Testing 13 moments of two boson modes

The a are boson annihilation operators. Does any state have these means?
  (a) ⟨a₁⟩ = −0.06, ⟨a₁a₂⟩ = 0, ⟨a₁†a₁⟩ = 0.04, ⟨a₂†a₂⟩ = 0.94, ⟨a₁†a₁²⟩ = 0.2, ⟨a₂†a₁²⟩ = 0.3, ⟨a₂†²a₁⟩ = −0.56, ⟨a₁†²a₁²⟩ = 0, ⟨a₂†²a₂²⟩ = 1.04, ⟨a₁†a₁a₂²⟩ = −0.5, ⟨a₂†a₁a₂²⟩ = 0, ⟨a₁†a₂†a₁²⟩ = 0, ⟨a₁†a₂†a₁a₂⟩ = 0.1
  (b) ⟨a₁⟩ = 0.4, ⟨a₁a₂⟩ = −0.2, ⟨a₁†a₁⟩ = 0.6, ⟨a₂†a₂⟩ = 0.5, ⟨a₁†a₁²⟩ = 0.2, ⟨a₂†a₁²⟩ = 0, ⟨a₂†²a₁⟩ = −0.2, ⟨a₁†²a₁²⟩ = 0.4, ⟨a₂†²a₂²⟩ = 0.4, ⟨a₁†a₁a₂²⟩ = 0, ⟨a₂†a₁a₂²⟩ = 0, ⟨a₁†a₂†a₁²⟩ = −0.2, ⟨a₁†a₂†a₁a₂⟩ = 0.1
  (c) ⟨a₁⟩ = 0.2, ⟨a₁a₂⟩ = −0.18, ⟨a₁†a₁⟩ = 0.1, ⟨a₂†a₂⟩ = 0.32, ⟨a₁†a₁²⟩ = 0.1, ⟨a₂†a₁²⟩ = 0, ⟨a₂†²a₁⟩ = −0.2, ⟨a₁†²a₁²⟩ = 0, ⟨a₂†²a₂²⟩ = 0.4, ⟨a₁†a₁a₂²⟩ = 0.2, ⟨a₂†a₁a₂²⟩ = −0.2, ⟨a₁†a₂†a₁²⟩ = 0, ⟨a₁†a₂†a₁a₂⟩ = 0.06
  (d) ⟨a₁⟩ = 0.6, ⟨a₁a₂⟩ = 0, ⟨a₁†a₁⟩ = 0.8, ⟨a₂†a₂⟩ = 0.2, ⟨a₁†a₁²⟩ = 0.5, ⟨a₂†a₁²⟩ = 0.2, ⟨a₂†²a₁⟩ = 0.4, ⟨a₁†²a₁²⟩ = 0.2, ⟨a₂†²a₂²⟩ = 0.4, ⟨a₁†a₁a₂²⟩ = −0.2, ⟨a₂†a₁a₂²⟩ = −0.1, ⟨a₁†a₂†a₁²⟩ = −0.4, ⟨a₁†a₂†a₁a₂⟩ = 0

(a) For A = x₁·a₁† + x₂·a₁†a₁ + x₃·a₂†a₁ + x₄·a₂†² with real x, every state has ⟨A†A⟩ = xᵀMx ≥ 0. Here Mᵢⱼ is the real part of ⟨Oᵢ†Oⱼ⟩, for the operators O in A. The given means are real, so the adjoint of each operator has the same mean:
  M₁₁ = 1 + ⟨a₁†a₁⟩; M₁₂ = ⟨a₁⟩ + ⟨a₁†a₁²⟩; M₁₃ = ⟨a₂†a₁²⟩; M₁₄ = ⟨a₂†²a₁⟩
  M₂₂ = ⟨a₁†a₁⟩ + ⟨a₁†²a₁²⟩; M₂₃ = ⟨a₁†a₂†a₁²⟩; M₂₄ = ⟨a₁†a₁a₂²⟩
  M₃₃ = ⟨a₁†a₁⟩ + ⟨a₁†a₂†a₁a₂⟩; M₃₄ = 2⟨a₁a₂⟩ + ⟨a₂†a₁a₂²⟩
  M₄₄ = 2 + 4⟨a₂†a₂⟩ + ⟨a₂†²a₂²⟩
With the given numbers, M = [[1.04, 0.14, 0.3, −0.56], [0.14, 0.04, 0, −0.5], [0.3, 0, 0.14, 0], [−0.56, −0.5, 0, 6.8]]. No principal 2 × 2 minor is negative. Completing squares,
  50xᵀMx = (1/7)(15x₁ + 7x₃)² + (1/2)(7x₁ + 2x₂ − 25x₄)² + (1/110)(119x₁ + 55x₄)² − (51351/385)x₁².

The squared forms are independent, so a negative coefficient makes xᵀMx negative for some x, and no state has these means. For example, A = a₁† − 2a₂†a₁ − 4a₁†a₁ demands 1 − 8⟨a₁⟩ + 21⟨a₁†a₁⟩ − 4⟨a₂†a₁²⟩ − 8⟨a₁†a₁²⟩ + 4⟨a₁†a₂†a₁a₂⟩ + 16⟨a₁†a₂†a₁²⟩ + 16⟨a₁†²a₁²⟩ ≥ 0, but 1 − 8·(−0.06) + 21·0.04 − 4·0.3 − 8·0.2 + 4·0.1 = −0.08.

(b) With the given numbers, M = [[1.6, 0.6, 0, −0.2], [0.6, 1, −0.2, 0], [0, −0.2, 0.7, −0.4], [−0.2, 0, −0.4, 4.4]]. Completing squares,
  10xᵀMx = (2/5)(3x₁ + 5x₂ − x₃)² + (1/11)(−x₁ − 2x₃ + 22x₄)² + (1/385)(8x₁ + 49x₃)² + (85/7)x₁².

No square has a negative coefficient, which proves nothing by itself. But the means are those of (2 + a₁† − a₁†a₂† + a₁†² − a₂†²)|0⟩, of squared norm 10.

(c) With the given numbers, M = [[1.1, 0.3, 0, −0.2], [0.3, 0.1, 0, 0.2], [0, 0, 0.16, −0.56], [−0.2, 0.2, −0.56, 3.68]]. Completing squares,
  50xᵀMx = 2(2x₃ − 7x₄)² + 5(3x₁ + x₂ + 2x₄)² + 10(x₁ − 4x₄)² − 94x₄².

No state has these means: A = 2a₁† + 2a₂†a₁ − 6a₁†a₁ + a₂†² demands 6 − 24⟨a₁⟩ + 8⟨a₁a₂⟩ + 44⟨a₁†a₁⟩ + 4⟨a₂†a₂⟩ + 4⟨a₂†²a₁⟩ + 8⟨a₂†a₁²⟩ − 24⟨a₁†a₁²⟩ + 4⟨a₂†a₁a₂²⟩ − 12⟨a₁†a₁a₂²⟩ + 4⟨a₁†a₂†a₁a₂⟩ − 24⟨a₁†a₂†a₁²⟩ + 36⟨a₁†²a₁²⟩ + ⟨a₂†²a₂²⟩ ≥ 0, but 6 − 24·0.2 + 8·(−0.18) + 44·0.1 + 4·0.32 + 4·(−0.2) − 24·0.1 + 4·(−0.2) − 12·0.2 + 4·0.06 + 0.4 = −0.32.

(d) With the given numbers, M = [[1.8, 1.1, 0.2, 0.4], [1.1, 1, −0.4, −0.2], [0.2, −0.4, 0.8, −0.1], [0.4, −0.2, −0.1, 3.2]]. Completing squares,
  10xᵀMx = (1/8)(2x₁ − 4x₂ + 8x₃ − x₄)² + (1/32)(24x₁ + 16x₂ − 5x₄)² + (1/31840)(256x₁ + 995x₄)² − (5091/1990)x₁².

No state has these means: A = 2a₁† − 2a₂†a₁ − 3a₁†a₁ − a₂†² demands 6 − 12⟨a₁⟩ + 8⟨a₁a₂⟩ + 17⟨a₁†a₁⟩ + 4⟨a₂†a₂⟩ − 4⟨a₂†²a₁⟩ − 8⟨a₂†a₁²⟩ − 12⟨a₁†a₁²⟩ + 4⟨a₂†a₁a₂²⟩ + 6⟨a₁†a₁a₂²⟩ + 4⟨a₁†a₂†a₁a₂⟩ + 12⟨a₁†a₂†a₁²⟩ + 9⟨a₁†²a₁²⟩ + ⟨a₂†²a₂²⟩ ≥ 0, but 6 − 12·0.6 + 17·0.8 + 4·0.2 − 4·0.4 − 8·0.2 − 12·0.5 + 4·(−0.1) + 6·(−0.2) + 12·(−0.4) + 9·0.2 + 0.4 = −0.2.